Moment hierarchy for the spin-1/2 anisotropic XY model on a modulated body-centred cubic lattice, J = (1, 0.2, 0.3), η = −0.5

Spins 1/2 with Pauli matrices X, Y, Z sit on an infinite body-centred cubic lattice with a periodic pattern of couplings. Its 3D cell has five sites (A1 to A4, B), and A2(−1,0,0) is A2 shifted by (−1,0,0) cells. Each cell's 20 bonds form three symmetry classes:
class 1, J₁ = 1: A1–A2, A1–A2(−1,0,0), A3–A4, A3–A4(−1,0,0) (making chains)
class 2, J₂ = 0.2: A1–A3(0,0,1), A1–A3(−1,0,1), A1–A4(0,−1,1), A1–A4(−1,−1,1), A2–A3, A2–A3(−1,0,0), A2–A4(0,−1,0), A2–A4(−1,−1,0) (making one-dimensional strands)
class 3, J₃ = 0.3: A1–B(0,−1,0), A1–B(−1,−1,0), A2–B, A2–B(−1,0,0), A3–B(0,0,−1), A3–B(−1,0,−1), A4–B, A4–B(1,0,0) (making one-dimensional strands)
H = Σ J (XᵢXⱼ + η YᵢYⱼ) counts each bond once, with η = −0.5. Bound the ground-state energy per site, e.

Bounds and proved ranges are rounded outwards (lower ends down, upper ends up). Gaps and percentages come from the printed numbers.

Let x₁, x₂, x₃ be the means of ⟨XX⟩ over each class and y₁, y₂, y₃ those of ⟨YY⟩ over each class. Then e = 0.8 x₁ + 0.32 x₂ + 0.48 x₃ − 0.4 y₁ − 0.16 y₂ − 0.24 y₃. Squares give a first bound. Products are symmetrized, so that anticommuting strings cancel, and a string outside H is bounded by ±1.
Call A1 site 0 and A2, A2(−1,0,0), A3(0,0,1), A3(−1,0,1), A4(0,−1,1), A4(−1,−1,1), B(0,−1,0), B(−1,−1,0) sites 1 to 8, with T₁ = X₀X₁+X₀X₂, T₂ = X₀X₃+X₀X₄+X₀X₅+X₀X₆, T₃ = X₀X₇+X₀X₈, T₄ = Y₀Y₁+Y₀Y₂, T₅ = Y₀Y₃+Y₀Y₄+Y₀Y₅+Y₀Y₆ and T₆ = Y₀Y₇+Y₀Y₈. For V = 4.4 + T₁ + 0.2 T₂ + 0.6 T₃ − 0.5 T₄ − 0.1 T₅ − 0.3 T₆,
  0 ≤ V² = 19.36 + 8.8 T₁ + 1.76 T₂ + 5.28 T₃ − 4.4 T₄ − 0.88 T₅ − 2.64 T₆ + T₁² + 0.4 T₁T₂ + 1.2 T₁T₃ − T₁T₄ − 0.2 T₁T₅ − 0.6 T₁T₆ + 0.04 T₂² + 0.24 T₂T₃ − 0.2 T₂T₄ − 0.04 T₂T₅ − 0.12 T₂T₆ + 0.36 T₃² − 0.6 T₃T₄ − 0.12 T₃T₅ − 0.36 T₃T₆ + 0.25 T₄² + 0.1 T₄T₅ + 0.3 T₄T₆ + 0.01 T₅² + 0.06 T₅T₆ + 0.09 T₆².
On average T₁ = 2x₁, T₂ = 4x₂, T₃ = 2x₃, T₄ = 2y₁, T₅ = 4y₂, T₆ = 2y₃, T₁² ≤ 4, T₁T₂ ≤ 8, T₁T₃ ≤ 4, T₁T₄ ≥ −2, T₁T₅ = 0, T₁T₆ = 0, T₂² ≤ 16, T₂T₃ ≤ 8, T₂T₄ = 0, T₂T₅ ≥ −4, T₂T₆ = 0, T₃² ≤ 4, T₃T₄ = 0, T₃T₅ = 0, T₃T₆ ≥ −2, T₄² ≤ 4, T₄T₅ ≤ 8, T₄T₆ ≤ 4, T₅² ≤ 16, T₅T₆ ≤ 8 and T₆² ≤ 4, so 17.6 x₁ + 7.04 x₂ + 10.56 x₃ − 8.8 y₁ − 3.52 y₂ − 5.28 y₃ ≥ −42.24.
Multiplying by 1/22 gives e ≥ −1.9200.

Any state bounds e from above. These repeat a unit along the given cell vectors, perhaps with commuting or disjoint gates on top, so that interval arithmetic can evaluate them on the infinite lattice.
optimized unit | repeated by | e ≤
ten unentangled spins | (1,0,0) (1,−1,1) (0,1,1) | −1.6 + 10⁻⁶
ten spins with 40 commuting gates exp(−iθSᶻSᶻ), one a bond, in local axes | (1,0,0) (1,−1,1) (0,1,1) | −1.6252
one 15-site and one 5-site cluster | (2,0,0) (1,−1,1) (1,−1,−1) | −1.6173
one 15-site and one 5-site cluster joined by four 4-site gates | (2,0,0) (1,−1,1) (1,−1,−1) | −1.6226

The matrix ⟨P†Q⟩ over any list of operators is positive semidefinite in every state. A ground state averaged over symmetries keeps its energy, so entries can be equated under translations and 8 point operations, and many vanish or coincide by spin symmetries and time reversal. Optimizing over the remaining entries, or moments, is a semidefinite program, whose dual certificate is verified in interval arithmetic. Lists are centred on A1 and B, with 1 included, and reach is the sum of an operator's sites' distances from the centre, in bonds. For example, with A1, A2, A3(0,0,1), B(0,−1,0) as sites 0 to 3, the matrix's real part includes
P \ Q | X₀ | X₁ | X₂ | iZ₀Y₂ | iZ₀Y₃
X₀ | 1 | x₁ | x₂ | y₂ | y₃
X₁ | x₁ | 1 | ⟨X₁X₂⟩ | 0 | 0
X₂ | x₂ | ⟨X₁X₂⟩ | 1 | −⟨Z₀Z₂⟩ | 0
iZ₀Y₂ | y₂ | 0 | −⟨Z₀Z₂⟩ | 1 | ⟨Y₂Y₃⟩
iZ₀Y₃ | y₃ | 0 | 0 | ⟨Y₂Y₃⟩ | 1

rung | operators added (how many at each centre) | moments | e ≥ | relative gap to −1.6252 | seconds
1 | X, Y, Z to reach 1 (27+27); H's own bond strings to reach 1 (16+16) | 51 | −1.7889 | 10% | <0.1
2 | X, Y, Z to reach 3 (273+273) | 693 | −1.7889 | 10% | 0.6
3 | other Pauli strings on bonds to reach 1 (56+56) | 693 | −1.6289 | 0.23% | 0.9
4 | X, Y, Z to reach 4 (567+567); H's own bond strings to reach 3 (128+128) | 3428 | −1.6283 | 0.19% | 15

Starting from rung 3's −1.6289, each group of operators is either dropped or extended by one shell, and the extensions' gains were used to choose rung 4:
operators | e ≥ if dropped | next reach (how many) | moments | e ≥ if extended
X, Y, Z | −1.6482 | 4 (567+567) | 1500 | −1.6283
H's own bond strings | −1.6289 | 3 (128+128) | 2621 | −1.6289
other Pauli strings on bonds | −1.7889 | not run | – | –
Dropping other Pauli strings on bonds costs most, 0.16 or 4324% of that rung's gap. Of the extensions that were run, that of X, Y, Z gains most, 0.0006 or 16% of that rung's gap.

Rung 4 raises the −1.9200 worked out above to −1.6283, with a separate certificate that isn't printed. So −1.6283 ≤ e ≤ −1.6252, which is 0.0252 to 0.0283 below the unentangled state's −1.6. Diagonalizing 10 sites with periods (2,0,0) (1,0,1) (0,1,0) gives an uncertified −1.0176, which the upper bound rules out for the infinite lattice. Minimizing and maximizing a mean under rung 3 and e ≤ −1.6252 bounds it too.
symmetry-averaged mean | rung 4, uncertified | best trial state | proved range
x₁ | −0.985 | −0.987 | −0.995 to −0.969
x₂ | −0.971 | −0.977 | −0.989 to −0.943
x₃ | −0.981 | −0.986 | not run
y₁ | 0.114 | 0.102 | not run
y₂ | 0.020 | 0.015 | not run
y₃ | 0.039 | 0.028 | 0.007 to 0.076
XX on A1–A1(1,0,0) (2 steps) | 0.973 | not run | 0.946 to 0.990
XX on A1–A2(0,0,1) (2 steps) | 0.970 | not run | 0.934 to 0.989
XX on A1–A1(0,1,0) (3 steps) | −0.970 | not run | −0.989 to −0.935
XX on A1–A1(0,0,1) (3 steps) | −0.970 | not run | not run
XX on A1–A1(2,0,0) (4 steps) | 0.973 | not run | not run

At other values of η, rung 3 and a state with commuting gates, its repeating unit and angles chosen afresh for each row, give these bounds, beside some of the rung's uncertified means:
η | e ≥ | e ≤ | relative gap | y₁ | y₂ | y₃ | XX on A1–A1(1,0,0)
−1.1 | −1.8846 | −1.8499 | 1.9% | 0.88 | 0.81 | 0.85 | 0.17
−0.9 | −1.7099 | −1.6801 | 1.8% | 0.30 | 0.13 | 0.17 | 0.84
−0.7 | −1.6592 | −1.6491 | 0.61% | 0.18 | 0.04 | 0.07 | 0.94
−0.3 | −1.6102 | −1.6091 | 0.068% | 0.07 | 0.01 | 0.02 | 0.99
−0.1 | −1.6012 | −1.6010 | 0.012% | 0.02 | 0.004 | 0.01 | 1.00
0.3 | −1.6102 | −1.6091 | 0.068% | −0.07 | −0.01 | −0.02 | 0.99